A two-dimensional donor in a disc with a harmonic potential: hypervirial bounds

In effective atomic units, H = −½∇² − 1/r + 512r² acts in the 2D continuum region r < 0.25, with ψ = 0 at r = 0.25. States go as e^(imφ). Use moments of the density to locate E, the lowest level with m = 0, and its force on the wall at r = R = 0.25, meaning −∂E/∂R at fixed potential. Levels are counted within that sector.

Bounds, including intermediate ones, are rounded outwards (lower ones down, upper ones up), and the e at which the search starts is rounded down. Gaps come from the printed numbers.

With r = 0.25x and e = 0.125E, u = √r × (radial function) obeys −u″ + Qu = eu, where Q = −(1/4)/x² − (1/2)/x + 4x². Let ∫u² dx = 1 and w = u′(1)². For g(0) = 0, the commutator with g∂ + ∂g gives ⟨Dg⟩ = g(1)w, where Dg = ½g‴ + 2(e − Q)g′ − Q′g. So
  g = x: w = 2e + ½⟨1/x⟩ − 16⟨x²⟩
  g = x²: w = 4e⟨x⟩ + ½⟨1/x⟩ + 3/2 − 24⟨x³⟩
  g = x³: w = 6e⟨x²⟩ + 4 + (5/2)⟨x⟩ − 32⟨x⁴⟩
  g = x⁴: w = 8e⟨x³⟩ + (27/2)⟨x⟩ + (7/2)⟨x²⟩ − 40⟨x⁵⟩
  g = x⁵: w = 10e⟨x⁴⟩ + 32⟨x²⟩ + (9/2)⟨x³⟩ − 48⟨x⁶⟩
  g = x⁶: w = 12e⟨x⁵⟩ + (125/2)⟨x³⟩ + (11/2)⟨x⁴⟩ − 56⟨x⁷⟩
If Dg > 0 inside and g(1) ≤ 0, the two sides have opposite signs, so no level has that e. Dg is linear in e, so checking two energies excludes all between. The windows below are placed knowing the levels, from local-energy bounds.

The term 512r² is at least 0. Removing the wall at r = 0.25 lowers every level, to the Coulomb level n = 1/2, so E ≥ −1²/(2·0.5²) = −2.000. The search therefore starts at e = −1.

g = −3x + 4x² − 2x³ has g(1) = −1 and
  x·Dg = e(−6x + 16x² − 12x³) + 1/2 − 2x − 5x² + 48x³ − 96x⁴ + 64x⁵.
At e = −1 that is 1/2 + 4x − 21x² + 60x³ − 96x⁴ + 64x⁵, which stays above 0.49 on 0 < x < 1, coming closest near x = 0.
At e = 0 that is 1/2 − 2x − 5x² + 48x³ − 96x⁴ + 64x⁵, which stays above 0.12 on 0 < x < 1, coming closest near x = 0.28.
This excludes −1 ≤ e ≤ 0.

g = −8x + 9x² + 5x³ − 9x⁴ + 3x⁶ has g(1) = 0 and
  x·Dg = e(−16x + 36x² + 30x³ − 72x⁴ + 36x⁶) + 1/2 + (67/2)x − 109x² + (193/2)x³ − (57/2)x⁴ − (287/2)x⁵ + 360x⁶ − 168x⁸.
At e = 0 that is 1/2 + (67/2)x − 109x² + (193/2)x³ − (57/2)x⁴ − (287/2)x⁵ + 360x⁶ − 168x⁸, which stays above 0.49 on 0 < x < 1, coming closest near x = 0.
At e = 2 that is 1/2 + (3/2)x − 37x² + (313/2)x³ − (345/2)x⁴ − (287/2)x⁵ + 432x⁶ − 168x⁸, which stays above 0.27 on 0 < x < 1, coming closest near x = 0.21.
This excludes 0 ≤ e ≤ 2.

g = −2x + 3x² + 23x³ − 64x⁴ + 56x⁵ − 16x⁶ has g(1) = 0 and
  x·Dg = e(−4x + 12x² + 138x³ − 512x⁴ + 560x⁵ − 192x⁶) + 1/2 + (193/2)x − (1613/2)x² + 1600x³ − 820x⁴ − 824x⁵ + 2560x⁶ − 2688x⁷ + 896x⁸.
At e = 11 that is 1/2 + (105/2)x − (1349/2)x² + 3118x³ − 6452x⁴ + 5336x⁵ + 448x⁶ − 2688x⁷ + 896x⁸, which stays above 0.15 on 0 < x < 1, coming closest near x = 0.26.
At e = 16 that is 1/2 + (65/2)x − (1229/2)x² + 3808x³ − 9012x⁴ + 8136x⁵ − 512x⁶ − 2688x⁷ + 896x⁸, which stays above 0.42 on 0 < x < 1, coming closest near x = 0.14.
This excludes 11 ≤ e ≤ 16.

Local-energy bounds show that the lowest level is the only one between e = 2 and 11, with the next Δ ≈ 24.8 higher. For each degree of g, linear programs extend chains of excluded windows inwards from those two values until the steps become small, each aimed part of the way to the known level and checked exactly. On what is left, any g with g(1) = 1 puts w between the extremes of Dg.
degree | new windows | e ≥ | e ≤ | gap/Δ | w ≥ | w ≤ | seconds
4 | 0 | 2.0 | 11.0 | 0.36 | 2 | 21 | 0.06
6 | 10 | 3.4 | 6.9 | 0.14 | 6.5 | 11.6 | 0.2
8 | 22 | 4.2 | 5.3 | 0.044 | 7.6 | 9.2 | 0.4
10 | 16 | 4.44 | 5.04 | 0.024 | 7.94 | 8.78 | 0.4
12 | 16 | 4.54 | 4.94 | 0.016 | 8.08 | 8.65 | 0.5
14 | 2 | 4.55 | 4.93 | 0.015 | 8.09 | 8.64 | 0.2
16 | 2 | 4.55 | 4.93 | 0.015 | 8.10 | 8.63 | 0.3
The best of these give 36.4 ≤ E ≤ 39.5, and the force w/(2R³) = w/0.03125 lies between 259 and 277.

The eigenfunction has e ≈ 4.744, ⟨1/x⟩ ≈ 3.947, ⟨x⟩ ≈ 0.3946 and ⟨x²⟩ ≈ 0.1931 (uncertified), so the first relation reads w ≈ 9.488 + 1.974 − 3.090 ≈ 8.37.